Rydberg blockade on a 19-site patch of the triangular lattice, at detuning Δ = 1

19 atoms sit on a triangular grid of spacing 1 (dots are empty):
 .   .   .   1   .   .
   .   .   .   2   3
 .   .   4   5   .   .
   6   7   8   9  10
11  12  13  14  15  16
  17  18   .  19   .
A radius of 1.3 blockades 34 pairs. No such pair may be doubly excited. In units of half the Rabi frequency, H = −Σ σˣᵢ − Δk on the allowed configurations, where k counts excited atoms and Δ = 1. Bound the lowest energy E₀.

Bounds, including those on Hψ/ψ, ⟨k⟩ and the cliques' levels, are rounded outwards (lower ones down, upper ones up). Widths come from the printed bounds.

Keeping the blockade only inside the cliques {1,2}, {3}, {4,5,8}, {6,7,12}, {9,10,15}, {11,17}, {13,18}, {14,19}, {16} enlarges the space, which can only lower the energy. Each clique is then a superatom whose drive grows as √size, with lowest level −(1 + √(1 + 4×3))/2 > −2.303, −(1 + √(1 + 4×2))/2 = −2 and −(1 + √(1 + 4×1))/2 > −1.619, so E₀ ≥ −3×2.303 − 4×2 − 2×1.619 = −18.147.

Off-diagonal elements are ≤ 0, so E₀ ≥ min Hψ/ψ for any ψ > 0 (Barta). The N(k) configurations with k excitations leave at most F(k) atoms free to be excited. Take ψ = 0.91ᵏ. Then Hψ/ψ (last column) is lowest for an excited set that leaves the most free:
k | N | such a set | its free atoms | F | −k/0.91 − k − 0.91F ≥
0 | 1 | {} | {1…19} | 19 | −17.29
1 | 19 | {1} | {3…19} | 17 | −17.57
2 | 137 | {1,3} | {4…19} | 16 | −18.76
3 | 484 | {1,3,16} | {4…9,11,12,13,14,17,18,19} | 13 | −18.13
4 | 908 | {1,3,16,19} | {4…9,11,12,13,17,18} | 11 | −18.41
5 | 929 | {1,3,9,16,19} | {4,6,7,11,12,13,17,18} | 8 | −17.78
6 | 521 | {1,3,4,9,16,19} | {6,11,12,13,17,18} | 6 | −18.06
7 | 154 | {1,3,4,6,9,16,19} | {13,17,18} | 3 | −17.43
8 | 21 | {1,3,4,6,9,13,16,17} | {19} | 1 | −17.71
9 | 1 | {1,3,4,6,9,13,16,17,19} | {} | 0 | −18.9
So this ψ gives E₀ ≥ −18.90. From above, ψ = 1.1ᵏ weights the rows by N×1.21ᵏ ≈ 1, 23.0, 201, 857, 1946, 2410, 1635, 585, 96.5, 5.56. The unrounded weights give ⟨k⟩ ≥ 4.839, so E₀ ≤ −(1 + 2/1.1)⟨k⟩ ≤ −13.63.

Now let ψ be any function of k. Barta gives E₀ ≥ −17.92 if every ratio r(k) = ψ(k+1)/ψ(k) has F(k)r(k) ≤ 17.92 − k − k/r(k−1). Rounding each down:
  r(0) = 17.92/19 → 0.9431
  r(1) = (17.92 − 1 − 1/0.9431)/17 → 0.9329
  r(2) = (17.92 − 2 − 2/0.9329)/16 → 0.861
  r(3) = (17.92 − 3 − 3/0.861)/13 → 0.8796
  r(4) = (17.92 − 4 − 4/0.8796)/11 → 0.852
  r(5) = (17.92 − 5 − 5/0.852)/8 → 0.8814
  r(6) = (17.92 − 6 − 6/0.8814)/6 → 0.8521
  r(7) = (17.92 − 7 − 7/0.8521)/3 → 0.9016
  r(8) = (17.92 − 8 − 8/0.9016)/1 → 1.0468
and finally 17.92 − 9 − 9/1.0468 ≈ 0.32 ≥ 0. This is a tridiagonal eigenproblem with squared off-diagonals (k+1)F(k) = 19, 34, 48, 52, 55, 48, 42, 24, 9. Rayleigh's upper bound replaces F(k) by its mean (k+1)N(k+1)/N(k), giving 19, 2²×137/19 ≈ 28.8, 3²×484/137 ≈ 31.8, 4²×908/484 ≈ 30.0, 5²×929/908 ≈ 25.6, 6²×521/929 ≈ 20.2, 7²×154/521 ≈ 14.5, 8²×21/154 ≈ 8.73, 9²×1/21 ≈ 3.86.

Barta's and Rayleigh's bounds, each optimized separately, with parameters counted after symmetry and widths relative to the 5.8491 that driving provably gains below −9:
  ψ(k), from the two tridiagonal eigenvalues (9 parameters): [−17.9179, −13.7391], 71%
  a factor per excited atom (18 parameters, 0.1 s): [−16.7569, −14.8133], 33%
  × a function of k (26 parameters, 0.1 s): [−16.2997, −14.8185], 25%
  × a factor per free atom (41 parameters, 0.5 s): [−15.1124, −14.8439], 4.6%
  × pair factors at distance 2 in the blockade graph (78 parameters, 4 s): [−14.9615, −14.8466], 2.0%
  eigenvector (all 3175 configurations): [−14.8492, −14.8491]

Eigenvectors also give E₀ ≥ −13.4522 at Δ = 0.75 and −16.4148 at 1.25. By concavity in Δ, the ground state's ⟨k⟩ lies between 4(14.8491 − 13.4522) = 5.5876 and 4(16.4148 − 14.8491) = 6.2628.